Closed-walk bounds for the Γ-matrix Kitaev model on the simplex-decorated kagome lattice, K = (1, 1, 1, 1)

Spins 3/2, each with five anticommuting Hermitian matrices Γ that square to 1, sit on the infinite kagome lattice with every site replaced by a fully connected group of sites, one for each of its bonds. Its 2D cell has twelve sites (A1 to A12), and A6(−1,1) is A6 shifted by (−1,1) cells. Each cell's 24 bonds form four symmetry classes:
class 1, K₁ = 1: A1–A3, A2–A5, A4–A8, A6–A12, A7–A10, A9–A11 (making dimers)
class 2, K₂ = 1: A1–A5, A2–A3, A4–A6, A7–A9, A8–A12, A10–A11 (making dimers)
class 3, K₃ = 1: A1–A2, A3–A5, A4–A12, A6–A8, A7–A11, A9–A10 (making dimers)
class 4, K₄ = 1: A1–A7, A2–A6(−1,1), A3–A4, A5–A9(0,1), A8–A10, A11–A12(−1,0) (making dimers)
A site uses a different Γ for each of its bonds in H = Σ K ΓᵢΓⱼ. Bound the ground-state energy per site, e, without assuming a flux sector.

Bounds are rounded outwards (lower ones down, upper ones up). Gaps come from the printed bounds.

Kitaev's mapping turns H into free Majorana fermions with conserved bond signs uᵢⱼ = −uⱼᵢ = ±1. For the best signs, e = −⟨|ε|⟩/2, averaged over the eigenvalues ε of Mᵢⱼ = iKuᵢⱼ. Row sums show |ε| ≤ 4. The moments μₙ = ⟨εⁿ⟩ count closed walks, and odd loops cancel against their reverses. Let w₁, w₂, w₃, w₄ be the mean product of iu around these loops, from −1 (π flux) to 1:
w₁: A1–A2–A5–A3, three squares a cell
w₂: A1–A2–A3–A5, three squares a cell
w₃: A1–A3–A2–A5, three squares a cell
w₄: A1–A3–A4–A8–A10–A7, two hexagons a cell
With ΣK² = 4 at A1,
  μ₂ = 4
  μ₄ = 28 + 2w₁ + 2w₂ + 2w₃
  μ₆ = 226 + 30w₁ + 30w₂ + 30w₃ + 2w₄
  μ₈ = 1954 + 356w₁ + 356w₂ + 356w₃ + 48w₄ + 48v
where −1 ≤ v ≤ 1 averages the 36 further loops a cell that 8 steps can trace.

Cauchy–Schwarz gives e ≥ −√μ₂/2 ≥ −1.0000. An even polynomial that touches t = |ε| from above at 3/2 and 5/2 uses more:
  17775 + 15244t² − 1328t⁴ + 64t⁶ − 30720t = (2t − 3)²(2t − 5)²(79 + 32t + 4t²) ≥ 0.
Averaging gives 30720⟨|ε|⟩ ≤ 56031 − 736w₁ − 736w₂ − 736w₃ + 128w₄, which is at most 58367, at w₁ = −1, w₂ = −1, w₃ = −1 and w₄ = 1. So e ≥ −58367/61440 > −0.9500.

For a trial sector, take u = 1 along each bond as listed, but −1 on A1–A3, A4–A8, A9–A11 and A3–A4, repeated in every cell. Then w₁ = −1, w₂ = −1, w₃ = −1 and w₄ = 1, and this sector has μ₄ = 22 and μ₆ = 138. Hölder's inequality gives e ≤ −√(μ₂³/μ₄)/2 ≤ −0.8528, and polynomials under |ε| of degree 8, 12 and 60 give −0.9233, −0.9385 and −0.9436. An uncertified band sum is −0.9437.

Any even polynomial above |ε| on [0, 4] bounds e from below once every loop is given its worst flux. A linear program picks one of each degree, and Sturm's theorem checks it. An entry keeps the bound of an earlier polynomial, of the same or a lower degree, where that is higher. The last two columns describe the uncertified optimum, and like the gap they use the loop relations.
degree | loop types | e ≥ | with loop relations | relative gap to −0.9436 | touches at t | w₁, w₂, w₃, w₄
2 | 0 | −1.0000 | −1.0000 | 6.0% | 2.0 | –
4 | 3 | −0.9780 | −0.9780 | 3.6% | 1.9, 4.0 | −1, −1, −1
6 | 4 | −0.9490 | −0.9490 | 0.57% | 1.3, 2.6 | −1, −1, −1, 1
8 | 9 | −0.9490 | −0.9477 | 0.43% | 1.3, 2.5, 4.0 | −1, −1, −1, 1
10 | 25 | −0.9490 | −0.9444 | 0.085% | 1.1, 1.9, 2.7 | −1, −1, −1, 1
12 | 37 | −0.9490 | −0.9443 | 0.074% | 1.0, 1.9, 2.7, 4.0 | −1, −1, −1, 1
14 | 115 | −0.9490 | −0.9439 | 0.032% | 1.0, 1.7, 2.3, 2.7 | −1, −1, −1, 1
The 2088 loop relations at degree 14 are among the linear inequalities that follow when two loops' signs fix that of a third.

The best lower bound is the table's entry for degree 14 with loop relations, from a separate polynomial that isn't printed. So −0.9439 ≤ e ≤ −0.9436. At degree 14 with the loop relations, w₁ ≥ −0.98 would force e ≥ −0.9433, so over 99% of those squares have π flux; and w₂ ≥ −0.98 would force e ≥ −0.9433, so over 99% of those squares have π flux; and w₃ ≥ −0.98 would force e ≥ −0.9433, so over 99% of those squares have π flux. Only w₁, w₂ and w₃ were tested in this way.